BN¹¹⁺ at a bond length of 2.5, lowest δ state: bounding the mean of (2z² − x² − y²)/2 from both sides by a moment bootstrap

An electron moves around two fixed nuclei on the z axis: A, of charge 7, at z = −1.25, and B, of charge 5, at z = 1.25. Its distances are a from A and b from B. E is the lowest level with angular momentum 2 about the z axis. In atomic units, without the constant Coulomb energy between A and B,
  H = −∇²/2 + V, with V = −7/a − 5/b.
Take it as known from a trial state that E ≤ −4.63308. The trial state's other means are not bounds, however. The task is to bound the mean of (2z² − x² − y²)/2 in the exact state, without a basis set.

Use the prolate spheroidal coordinates λ = 2(a + b)/5 and μ = 2(a − b)/5, and let p = λ² − μ², so that λ ≥ 1, −1 ≤ μ ≤ 1 and V = 8μ/(5p) − 48λ/(5p). The lowest state is unique and has no nodes beyond those that its symmetry forces, so it is χ times a function of λ and μ, where χ = (x + iy)². As ∇²χ = 0, ∇²(χf) = χΔf, where Δf = ∇²f + 2∇χ·∇f/χ. Then
  |∇λ|² = 16(λ² − 1)/(25p), |∇μ|² = 16(1 − μ²)/(25p), ∇λ·∇μ = 0, Δλ = 96λ/(25p), Δμ = −96μ/(25p).
The quantity to bound is the mean of O = 25/32 − 25λ²/32 − 25μ²/32 + 75λ²μ²/32. In the trial state, which comes from a large variational calculation, this mean is about 0.251 (computed).

Let ψ be the lowest state, ⟨X⟩ the mean of X with weight |ψ|², and g = ∇ ln(ψ/χ). For any function f, ⟨f(H − E)⟩ = 0, which after integrating by parts reads
  ⟨f|g|²/2 + f(V − E) − Δf/4⟩ = 0.
For any vector field Y, integrating by parts gives
  ⟨Y·g + div Y/2⟩ = 0,
where div includes the weight |χ|², so that div(h∇v) = ∇h·∇v + hΔv. Here Y and ∇f must stay bounded near the charges, have no jumps, and grow at most like a power, so that no boundary term is left. The bootstrap keeps a few of these identities, forgets that they come from a wave function, and allows any probability distribution of the configuration and of g that satisfies them. The bound is the most extreme mean of any allowed distribution. An identity that this distribution already satisfies can't improve it alone. One that it violates may not either, if other distributions tie with it. To prove a bound, add the identities with multipliers, so that f and Y become sums. Completing the square in g gives
  ⟨f(V − E) − Δf/4 + div Y/2 − |Y|²/(2f)⟩ ≤ 0, provided that f ≥ 0.
As f ≥ 0, this stays true with E raised to −4.63308. Call the function in these brackets U. Then if O + U ≥ C everywhere, ⟨O⟩ ≥ C, and if O − U ≤ C everywhere, ⟨O⟩ ≤ C. “Proved” means that this was verified rigorously for all configurations by Bernstein subdivision. Proved bounds are rounded outwards. Limits are for ε → 0⁺, and a vanishing probability can still add to a mean that is large there. The distributions are rounded, so they meet even the kept identities only to within about 3% of their terms.

Each round scans a list of 26 simple identities (27 for the upper bound) for single additions, taking each f with its matching Y. It also looks for groups, by adding all the identities up to some degree and, if they gain, dropping the least useful in turn. It sets aside additions that gain too little, are numerically doubtful, or would bring more than 6 new identities or 14 in all. Of the rest it keeps the one with the largest estimate of ln(old gap/new gap)/(n + 1), even if another has a better bound. Here n is the number of identities added, and the gap is to the trial state's mean of O. Any other additions shown are picked afterwards, and only if their bounds are worse and don't nearly tie. The tests on the distributions also come afterwards, and play no part in the choice.

First the lower bound. Start with (1) and (2):
  (1) f = 1: ⟨|g|²⟩/2 + 8⟨μ/p⟩/5 − 48⟨λ/p⟩/5 − E = 0.
  (2) Y = ∇λ: ⟨∇λ·g⟩ + 48⟨λ/p⟩/25 = 0.
No bound is found with these alone, so the search first adds (3) and (4):
  (3) f = λ³: ⟨λ³|g|²⟩/2 + 24⟨λ/p⟩/25 − 96⟨λ³/p⟩/25 − 48⟨λ⁴/p⟩/5 + 8⟨λ³μ/p⟩/5 − E⟨λ³⟩ = 0.
  (4) Y = λ³∇λ: ⟨λ³∇λ·g⟩ + 72⟨λ⁴/p⟩/25 − 24⟨λ²/p⟩/25 = 0.
With f = 0.3λ³ − 0.3 and Y = (0.9λ³ − 0.1)∇λ, ⟨O⟩ ≥ −1.33 is proved.

Round 1. Some of the candidate identities:
  (5) Y = λ∇μ: ⟨λ∇μ·g⟩ − 48⟨λμ/p⟩/25 = 0.
  (6) Y = μ∇λ: ⟨μ∇λ·g⟩ + 48⟨λμ/p⟩/25 = 0.
  (7) Y = λ²∇λ: ⟨λ²∇λ·g⟩ + 64⟨λ³/p⟩/25 − 16⟨λ/p⟩/25 = 0.
  (8) Y = ∇μ: ⟨∇μ·g⟩ − 48⟨μ/p⟩/25 = 0.
  (9) Y = μ∇μ: ⟨μ∇μ·g⟩ + 8⟨1/p⟩/25 − 56⟨μ²/p⟩/25 = 0.
Adding identities to those kept so far would give (computed):
  (5): ⟨O⟩ ≥ −1.21
  (6): ⟨O⟩ ≥ −1.25
  (7): ⟨O⟩ ≥ −1.22
  (8): ⟨O⟩ ≥ −1.22
  (9): ⟨O⟩ ≥ −0.82
  (5) and (9): ⟨O⟩ ≥ −0.56
Keep (5) and (9). With f = 1.32 + 0.53λ³ and Y = (4.8 + 2λ³)∇λ + (1.6λ − 3.7μ)∇μ, ⟨O⟩ ≥ −0.58 is proved.
The allowed distribution with the smallest ⟨O⟩ is about this one (computed), which no wave function has:
  probability 0.6709995 at λ = 1.68, μ = −0.2 (1.9 from A), with g = −3.73∇λ − 0.89∇μ
  probability 0.31 at λ = 1.27, μ = −0.61 (0.83 from A), with g = −3.7∇λ − 1.78∇μ
  probability 0.019 at λ = 1.26, μ = 1 (on the axis, 0.33 from B), with g = −3.7∇λ + 0.71∇μ
  probability 0.0000005 at λ = 81, μ = 0 (in the midplane), with g = −3.77∇λ − 0.00046∇μ

Round 2. Some of the candidate identities, tested on this distribution with E = −4.63308:
  (10) Y = λ∇λ: ⟨λ∇λ·g⟩ + 56⟨λ²/p⟩/25 − 8⟨1/p⟩/25 = 0.
    Here the left side is −2.28 + 2.54 − 0.17 ≈ 0.09.
  (11) f = λ: ⟨λ|g|²⟩/2 − 24⟨λ/p⟩/25 − 48⟨λ²/p⟩/5 + 8⟨λμ/p⟩/5 − E⟨λ⟩ = 0.
    Here the left side is 4.5 − 0.7 − 10.9 − 0.4 + 7.2 ≈ −0.3.
  (12) f = μ²: ⟨μ²|g|²⟩/2 − 8⟨1/p⟩/25 + 56⟨μ²/p⟩/25 − 48⟨λμ²/p⟩/5 + 8⟨μ³/p⟩/5 − E⟨μ²⟩ = 0.
    Here the left side is 0.47 − 0.17 + 0.30 − 1.68 − 0.04 + 0.75 ≈ −0.37.
  (13) Y = λ²∇μ: ⟨λ²∇μ·g⟩ − 48⟨λ²μ/p⟩/25 = 0.
    Here the left side is −0.660 + 0.635 ≈ −0.025.
  (14) Y = μ²∇μ: ⟨μ²∇μ·g⟩ + 16⟨μ/p⟩/25 − 64⟨μ³/p⟩/25 = 0.
    Here the left side is −0.072 − 0.108 + 0.067 ≈ −0.113.
Adding identities to those kept so far would give (computed):
  (10): ⟨O⟩ ≥ −0.54
  (10) and (11): ⟨O⟩ ≥ −0.54
  (10), (12), (13) and (14): ⟨O⟩ ≥ −0.06
Keep (10), (12), (13) and (14). Leaving one of them out would give, for example (computed):
  (10), (12) and (13) alone: ⟨O⟩ ≥ −0.40
  (10), (12) and (14) alone: ⟨O⟩ ≥ −0.20
With f = 11.37 − 1.4μ² + 0.123λ³ and Y = (33.27 + 3λ + 0.25λ³)∇λ + (19λ − 19.3μ − 6λ² − 8μ²)∇μ, ⟨O⟩ ≥ −0.08 is proved.
The allowed distribution with the smallest ⟨O⟩ is about this one (computed), which no wave function has:
  probability 0.576 at λ = 1.4, μ = −0.46 (1.2 from A), with g = −3.34∇λ − 1.93∇μ
  probability 0.22 at λ = 2.2, μ = −0.1 (2.6 from A), with g = −3.36∇λ − 1.15∇μ
  probability 0.098 at λ = 1.82, μ = −1 (on the axis, 1.0 from A), with g = −3.76∇λ − 2.43∇μ
  probability 0.093 at λ = 1.5, μ = 0.53 (1.2 from B), with g = −3.39∇λ − 0.22∇μ
  probability 0.013 at λ = 1, μ = −0.75 (between A and B, 0.31 from A), with g = −3.41∇λ − 2.15∇μ

Round 3. Some of the candidate identities, tested on this distribution with E = −4.63308:
  (15) f = λ²: ⟨λ²|g|²⟩/2 + 8⟨1/p⟩/25 − 56⟨λ²/p⟩/25 − 48⟨λ³/p⟩/5 + 8⟨λ²μ/p⟩/5 − E⟨λ²⟩ = 0.
    Here the left side is 7.9 + 0.2 − 2.6 − 17.6 − 0.7 + 12.7 ≈ −0.1.
  (7) as above.
    Here the left side is −4.21 + 4.69 − 0.47 ≈ 0.01.
  (16) f = μ: ⟨μ|g|²⟩/2 + 24⟨μ/p⟩/25 − 48⟨λμ/p⟩/5 + 8⟨μ²/p⟩/5 − E⟨μ⟩ = 0.
    Here the left side is −1.07 − 0.19 + 2.73 + 0.23 − 1.60 ≈ 0.10.
  (6) as above.
    Here the left side is 0.517 − 0.545 ≈ −0.028.
  (17) Y = μ³∇λ: ⟨μ³∇λ·g⟩ + 48⟨λμ³/p⟩/25 = 0.
    Here the left side is 0.283 − 0.238 ≈ 0.045.
  (8) as above.
    Here the left side is −0.377 + 0.376 ≈ −0.001.
Adding identities to those kept so far would give (computed):
  (7) and (15): ⟨O⟩ ≥ −0.06
  (6) and (16): ⟨O⟩ ≥ −0.05
  (17): ⟨O⟩ ≥ 0.02
  (8): no gain (meaning under about 1% of what is left to gain)
  (7): no gain
Keep (17). With f = 10.6 − 2μ² + 0.104λ³ and Y = (30.2 + 3.3λ + 0.14λ³ + 2.7μ³)∇λ + (19.7λ − 18.4μ − 7λ² − 9μ²)∇μ, ⟨O⟩ ≥ 0.01 is proved.
One more round was tried, but did not end in a better proved bound.

Now the upper bound. Start with (1) and (2).
No bound is found with these alone, so the search first adds (7) and (15).
With f = 0.6λ² − 0.6 and Y = (λ² − 0.2)∇λ, ⟨O⟩ ≤ 8.7 is proved.

Round 1. Some of the candidate identities:
  (18) Y = λ²μ∇μ: ⟨λ²μ∇μ·g⟩ + 8⟨λ²/p⟩/25 − 56⟨λ²μ²/p⟩/25 = 0.
Adding identities to those kept so far would give (computed):
  (10) and (11): ⟨O⟩ ≤ 7.4
  (18): ⟨O⟩ ≤ 2.2
  (5): ⟨O⟩ ≤ 8.3
Keep (18). With f = 0.09 + 0.76λ² and Y = (2 + 2λ²)∇λ − 4λ²μ∇μ, ⟨O⟩ ≤ 2.21 is proved.
The allowed distribution with the largest ⟨O⟩ is about this one (computed), which no wave function has:
  probability 0.958 at λ = 1.48, μ = −0.69 (0.99 from A), with g = −3.64∇λ − 3.45∇μ
  probability 0.042 at λ = 4.1, μ = −1 (on the axis, 3.9 from A), with g = −2.77∇λ − 5.23∇μ

Round 2. Some of the candidate identities, tested on this distribution with E = −4.63308:
  (19) f = λμ²: ⟨λμ²|g|²⟩/2 − 8⟨λ/p⟩/25 + 32⟨λμ²/p⟩/25 − 48⟨λ²μ²/p⟩/5 + 8⟨λμ³/p⟩/5 − E⟨λμ²⟩ = 0.
    Here the left side is 3.20 − 0.27 + 0.52 − 6.02 − 0.45 + 3.93 ≈ 0.91.
  (20) Y = λμ²∇λ: ⟨λμ²∇λ·g⟩ + 56⟨λ²μ²/p⟩/25 − 8⟨μ²/p⟩/25 = 0.
    Here the left side is −1.40 + 1.41 − 0.09 ≈ −0.08.
  (9) as above.
    Here the left side is 0.446 + 0.180 − 0.602 ≈ 0.024.
  (8) as above.
    Here the left side is −0.646 + 0.745 ≈ 0.099.
Adding identities to those kept so far would give (computed):
  (19) and (20): ⟨O⟩ ≤ 1.38
  (9): ⟨O⟩ ≤ 2.10
  (8): ⟨O⟩ ≤ 1.99
Keep (19) and (20). Leaving one of them out would give, for example (computed):
  (20) alone: ⟨O⟩ ≤ 2.16
  (19) alone: ⟨O⟩ ≤ 1.81
With f = 0.1 + 0.42λ² + 1.7λμ² and Y = (2.3 + 0.7λ² + 6λμ²)∇λ − 4λ²μ∇μ, ⟨O⟩ ≤ 1.42 is proved.
The allowed distribution with the largest ⟨O⟩ is about this one (computed), which no wave function has:
  probability 0.89 at λ = 1.46, μ = −0.52 (1.2 from A), with g = −3.7∇λ − 2.66∇μ
  probability 0.11 at λ = 1.73, μ = −1 (on the axis, 0.91 from A), with g = −3.44∇λ − 2.79∇μ
  probability 0.41ε² at λ = 1/ε + 1, μ = 1 (far away, on the axis, on the side of B), with g = −1.7∇λ + 9.52∇μ

Round 3. Some of the candidate identities, tested on this distribution with E = −4.63308:
  (8) as above.
    Here the left side is −0.594 + 0.583 ≈ −0.011.
  (16) as above.
    Here the left side is −2.06 − 0.29 + 4.40 + 0.30 − 2.65 ≈ −0.30.
  (6) as above.
    Here the left side is 0.908 − 0.880 ≈ 0.028.
  (9) as above.
    Here the left side is 0.309 + 0.171 − 0.413 ≈ 0.067.
  (13) as above.
    Here the left side is −1.27 + 1.33 ≈ 0.06.
  (10) as above.
    Here the left side is −2.29 + 2.65 − 0.17 ≈ 0.19.
  (11) as above.
    Here the left side is 5.3 − 0.8 − 11.4 − 0.7 + 6.9 ≈ −0.7.
  (5) as above.
    Here the left side is −0.867 + 0.880 ≈ 0.013.
Adding identities to those kept so far would give (computed):
  (13): ⟨O⟩ ≤ 1.27
  (10): ⟨O⟩ ≤ 1.22
  (8): ⟨O⟩ ≤ 1.30
  (5): ⟨O⟩ ≤ 1.23
  (6), (8), (9), (11) and (16): ⟨O⟩ ≤ 0.52
Keep (6), (8), (9), (11) and (16). Leaving one of them out would give, for example (computed):
  (6), (8), (9) and (16) alone: ⟨O⟩ ≤ 1.11
  (6), (8), (11) and (16) alone: ⟨O⟩ ≤ 0.99
With f = 9.796 − 2.3λ − 4μ + 0.96λ² + 1.43λμ² and Y = (26.62 − 13μ + 2λ² + 1.3λμ²)∇λ + (11.5 − 23μ − 1.1λ²μ)∇μ, ⟨O⟩ ≤ 0.54 is proved.
The allowed distribution with the largest ⟨O⟩ is left out, because once rounded it would make an addition that gains look useless.

Round 4. Some of the candidate identities:
  (21) f = μ³: ⟨μ³|g|²⟩/2 − 24⟨μ/p⟩/25 + 96⟨μ³/p⟩/25 − 48⟨λμ³/p⟩/5 + 8⟨μ⁴/p⟩/5 − E⟨μ³⟩ = 0.
  (22) Y = λμ∇μ: ⟨λμ∇μ·g⟩ + 8⟨λ/p⟩/25 − 56⟨λμ²/p⟩/25 = 0.
Adding identities to those kept so far would give (computed):
  (22): ⟨O⟩ ≤ 0.486
  (10): ⟨O⟩ ≤ 0.516
  (17) and (21): ⟨O⟩ ≤ 0.450
Keep (17) and (21). Leaving one of them out would give, for example (computed):
  (21) alone: ⟨O⟩ ≤ 0.478
  (17) alone: ⟨O⟩ ≤ 0.511
With f = 9.47 − 2λ − 4.06μ + 0.972λ² + 1.89λμ² + 0.9μ³ and Y = (26.48 − 13μ + 2.33λ² + 3.2λμ² + 3μ³)∇λ + (12 − 22μ − 1.6λ²μ)∇μ, ⟨O⟩ ≤ 0.458 is proved.

Together, 0.01 ≤ ⟨O⟩ ≤ 0.458.